Moment hierarchy for the spin-1/2 Heisenberg model on a 1/4-depleted simple cubic lattice, J = (1, 1, 0.5, 0.2)

Spins 1/2 sit on an infinite simple cubic lattice with 1/4 of its sites removed. Its 3D cell has six sites (A1, A2, B1, B2, C1, C2), and B2(1,0,1) is B2 shifted by (1,0,1) cells. Each cell's twelve bonds form four symmetry classes:
class 1, J₁ = 1: A1–B1, A1–B2(1,0,1), A2–B1, A2–B2(0,−1,1) (making chains)
class 2, J₂ = 1: B1–C1, B1–C2, B2–C1, B2–C2 (making squares)
class 3, J₃ = 0.5: A1–A2(1,0,0), A1–A2(0,1,0) (making chains)
class 4, J₄ = 0.2: C1–C2(−1,0,0), C1–C2(0,−1,0) (making chains)
H = Σ J Sᵢ·Sⱼ counts each bond once, with ħ = 1. Bound the ground-state energy per site, e.

Bounds and proved ranges are rounded outwards (lower ends down, upper ends up), and a tiny safety margin can shift even round values. Gaps and percentages come from the printed numbers.

Let c₁, c₂, c₃, c₄ be the means of ⟨S·S⟩ over each class. Then e = (2/3)c₁ + (2/3)c₂ + (1/6)c₃ + (1/15)c₄. Squares give a first bound. Their four-spin terms cancel by S×S = iS, and an unbonded pair is given its extreme S·S.
Let S be A1's spin, and L₁ the sum over B1, B2(1,0,1) and L₃ the sum over A2(1,0,0), A2(0,1,0). For U = −2.79 S − 0.43 L₁ − 0.5 L₃ + iS×(0.85 L₁ + L₃) and V = 1.39 + S·(0.85 L₁ + L₃),
  0 ≤ U†·U + V² = 7.770175 + 8.0519 S·L₁ + 9.15 S·L₃ + 0.726775 L₁² + 1.705 L₁·L₃ + L₃².
On average S·L₁ = 2c₁, S·L₃ = 2c₃, L₁² ≤ 2, L₁·L₃ ≤ 1 and L₃² ≤ 2, so 16.1038 c₁ + 18.3 c₃ ≥ −12.928725.
Let S be B1's spin, and L₁ the sum over A1, A2 and L₂ the sum over C1, C2. For U = −2.79 S − 0.43 L₁ − 0.5 L₂ + iS×(0.85 L₁ + L₂) and V = 1.39 + S·(0.85 L₁ + L₂),
  0 ≤ U†·U + V² = 7.770175 + 8.0519 S·L₁ + 9.15 S·L₂ + 0.726775 L₁² + 1.705 L₁·L₂ + L₂².
On average S·L₁ = 2c₁, S·L₂ = 2c₂, L₁² ≤ 2, L₁·L₂ ≤ 1 and L₂² ≤ 2, so 16.1038 c₁ + 18.3 c₂ ≥ −12.928725.
Let S be C1's spin, and L₂ the sum over B1, B2 and L₄ the sum over C2(−1,0,0), C2(0,−1,0). For U = −2.79 S − 0.5 L₂ − 0.43 L₄ + iS×(L₂ + 0.85 L₄) and V = 1.39 + S·(L₂ + 0.85 L₄),
  0 ≤ U†·U + V² = 7.770175 + 9.15 S·L₂ + 8.0519 S·L₄ + L₂² + 1.705 L₂·L₄ + 0.726775 L₄².
On average S·L₂ = 2c₂, S·L₄ = 2c₄, L₂² ≤ 2, L₂·L₄ ≤ 1 and L₄² ≤ 2, so 18.3 c₂ + 16.1038 c₄ ≥ −12.928725.
Multiplying by 0.009107, 0.03229 and 0.004139 and adding gives e ≥ −0.58873 + R, with the remainder R = 0.00002 c₁ + 0.00002 c₂ + 0.000009 c₃ + 0.00002 c₄ (rounded away from zero). Since c₁ ≥ −3/4, c₂ ≥ −3/4, c₃ ≥ −3/4 and c₄ ≥ −3/4, R ≥ −0.00006. So e ≥ −0.5888.

Any state bounds e from above. These repeat a unit along the given cell vectors, perhaps with commuting or disjoint gates on top, so that interval arithmetic can evaluate them on the infinite lattice.
optimized unit | repeated by | e ≤
twelve unentangled spins | (1,1,0) (1,−1,0) (0,1,−1) | −0.3916
twelve spins with 24 commuting gates exp(−iθSᶻSᶻ), one a bond, in local axes | (1,1,0) (1,−1,0) (0,1,−1) | −0.5150
two 12-site clusters | (1,1,0) (1,−2,1) (0,1,1) | −0.5011
two 12-site clusters joined by five 4-site gates | (2,0,0) (1,0,1) (0,2,0) | −0.5225

The matrix ⟨P†Q⟩ over any list of operators is positive semidefinite in every state. A ground state averaged over symmetries keeps its energy, so entries can be equated under translations and 8 point operations, and many vanish or coincide by spin symmetries and time reversal. Optimizing over the remaining entries, or moments, is a semidefinite program, whose dual certificate is verified in interval arithmetic. Lists are centred on A1, B1 and C1, with 1 included, and reach is the sum of an operator's sites' distances from the centre, in bonds. For example, with A1, B1, A2(1,0,0) as sites 0 to 2, the matrix's real part, summed over components, includes
P \ Q | S₀ | S₁ | S₂ | iS₀×S₁ | iS₀×S₂
S₀ | 3/4 | c₁ | c₃ | −c₁ | −c₃
S₁ | c₁ | 3/4 | ⟨S₁·S₂⟩ | c₁ | 0
S₂ | c₃ | ⟨S₁·S₂⟩ | 3/4 | 0 | c₃
iS₀×S₁ | −c₁ | c₁ | 0 | 3/8 − (1/2)c₁ | (1/2)⟨S₁·S₂⟩
iS₀×S₂ | −c₃ | 0 | c₃ | (1/2)⟨S₁·S₂⟩ | 3/8 − (1/2)c₃

rung | operators added (how many at each centre) | moments | e ≥ | relative gap to −0.5225 | uncertified c₁, c₂, c₃, c₄ | seconds
1 | Sᵢ to reach 1 (5+5+5) | 14 | −1.1751 | 125% | −0.75, −0.75, −0.75, −0.75 | <0.1
2 | Sᵢ to reach 3 (43+42+42) | 161 | −1.1751 | 125% | −0.75, −0.75, −0.75, −0.75 | <0.1
3 | Sᵢ·Sⱼ on bonds to reach 3 (16+16+16) | 230 | −0.7834 | 50% | −0.50, −0.50, −0.50, −0.50 | <0.1
4 | Sᵢ×Sⱼ on bonds to reach 3 (16+16+16) | 367 | −0.5687 | 8.8% | −0.36, −0.39, −0.31, −0.25 | 0.1
5 | rank-2 SᵢSⱼ on bonds to reach 3 (16+16+16) | 367 | −0.5687 | 8.8% | −0.36, −0.39, −0.31, −0.25 | 0.1
6 | products of spins two steps apart to reach 2 (54+51+51) | 798 | −0.5556 | 6.3% | −0.34, −0.39, −0.33, −0.26 | 0.5
7 | three-spin products to reach 2 (24+24+24) | 961 | −0.5549 | 6.2% | −0.34, −0.39, −0.32, −0.26 | 0.9
8 | Sᵢ to reach 4 (87+88+89); Sᵢ·Sⱼ on bonds to reach 5 (52+48+48); Sᵢ×Sⱼ on bonds to reach 5 (52+48+48); rank-2 SᵢSⱼ on bonds to reach 5 (52+48+48); three-spin products to reach 4 (72+76+76) | 4087 | −0.5491 | 5.1% | −0.34, −0.39, −0.32, −0.24 | 24
Rank 2 is the symmetric traceless part of the tensor product, and pairs two steps apart get all three products. Three-spin products live on connected triples, as Sᵢ(Sⱼ·Sₖ) and Sᵢ·(Sⱼ×Sₖ). The levels of a three-arm star require c₁ + 2c₃ ≥ −1.25, but rungs 1, 2 and 3 have −2.25, −2.25 and −1.50. Rung 4 has −0.98.

Starting from rung 7's −0.5549, each group of operators is either dropped or extended by one shell, and the extensions' gains were used to choose rung 8:
operators | e ≥ if dropped | next reach (how many) | moments | e ≥ if extended
Sᵢ | −0.5695 | 4 (87+88+89) | 1815 | −0.5528
Sᵢ·Sⱼ on bonds | −0.5551 | 5 (52+48+48) | 1443 | −0.5548
Sᵢ×Sⱼ on bonds | −0.5639 | 5 (52+48+48) | 1918 | −0.5523
rank-2 SᵢSⱼ on bonds | −0.5549 | 5 (52+48+48) | 2400 | −0.5549
products of spins two steps apart | −0.5617 | not run | – | –
three-spin products | −0.5556 | 3 (72+72+72) | 1416 | −0.5533
Dropping Sᵢ costs most, 0.0146 or 45% of that rung's gap. Of the extensions that were run, that of Sᵢ×Sⱼ on bonds gains most, 0.0026 or 8.0% of that rung's gap. Adding Sᵢ·Sⱼ on bonds gained 0.3917 at first, but only 0.0002 of that is lost by dropping them now.

Rung 8 raises the −0.5888 worked out above to −0.5491, with a separate certificate that isn't printed. So −0.5491 ≤ e ≤ −0.5225, which is 0.1309 to 0.1575 below the unentangled state's −0.3916. Quantum Monte Carlo on 864 sites at temperature 1/40 gives an uncertified −0.5326 ± 0.0001, 62% of the way from the lower bound to the upper. Minimizing and maximizing a mean under rung 7 and e ≤ −0.5225 bounds it too.
symmetry-averaged mean | rung 8, uncertified | best trial state | proved range
c₁ | −0.335 | −0.331 | −0.427 to −0.200
c₂ | −0.385 | −0.381 | −0.464 to −0.266
c₃ | −0.315 | −0.218 | not run
c₄ | −0.245 | −0.173 | −0.407 to 0.077
S·S on A1–A2 (2 steps) | 0.211 | not run | ≥ −0.043
S·S on A1–C2 (2 steps) | 0.215 | not run | ≥ 0.076
S·S on A1–A1(1,0,0) (3 steps) | −0.212 | not run | −0.393 to 0.127
S·S on A1–C1(1,0,0) (3 steps) | −0.213 | not run | not run
S·S on A1–C1(1,1,0) (4 steps) | 0.199 | not run | not run

At other values of J₂, rung 7 and a state with commuting gates, its repeating unit and angles chosen afresh for each row, give these bounds, beside the rung's uncertified means:
J₂ | e ≥ | e ≤ | relative gap | c₁ | c₂ | c₃ | c₄ | S·S on A1–A2
0.25 | −0.3903 | −0.3584 | 8.9% | −0.43 | −0.23 | −0.22 | −0.42 | 0.20
0.5 | −0.4364 | −0.4046 | 7.9% | −0.40 | −0.31 | −0.27 | −0.35 | 0.21
0.75 | −0.4926 | −0.4578 | 7.6% | −0.37 | −0.36 | −0.30 | −0.30 | 0.21
1.25 | −0.6212 | −0.5747 | 8.1% | −0.31 | −0.41 | −0.35 | −0.22 | 0.21
1.5 | −0.6905 | −0.6360 | 8.6% | −0.29 | −0.42 | −0.36 | −0.20 | 0.21
2 | −0.8356 | −0.7620 | 9.7% | −0.25 | −0.45 | −0.39 | −0.16 | 0.21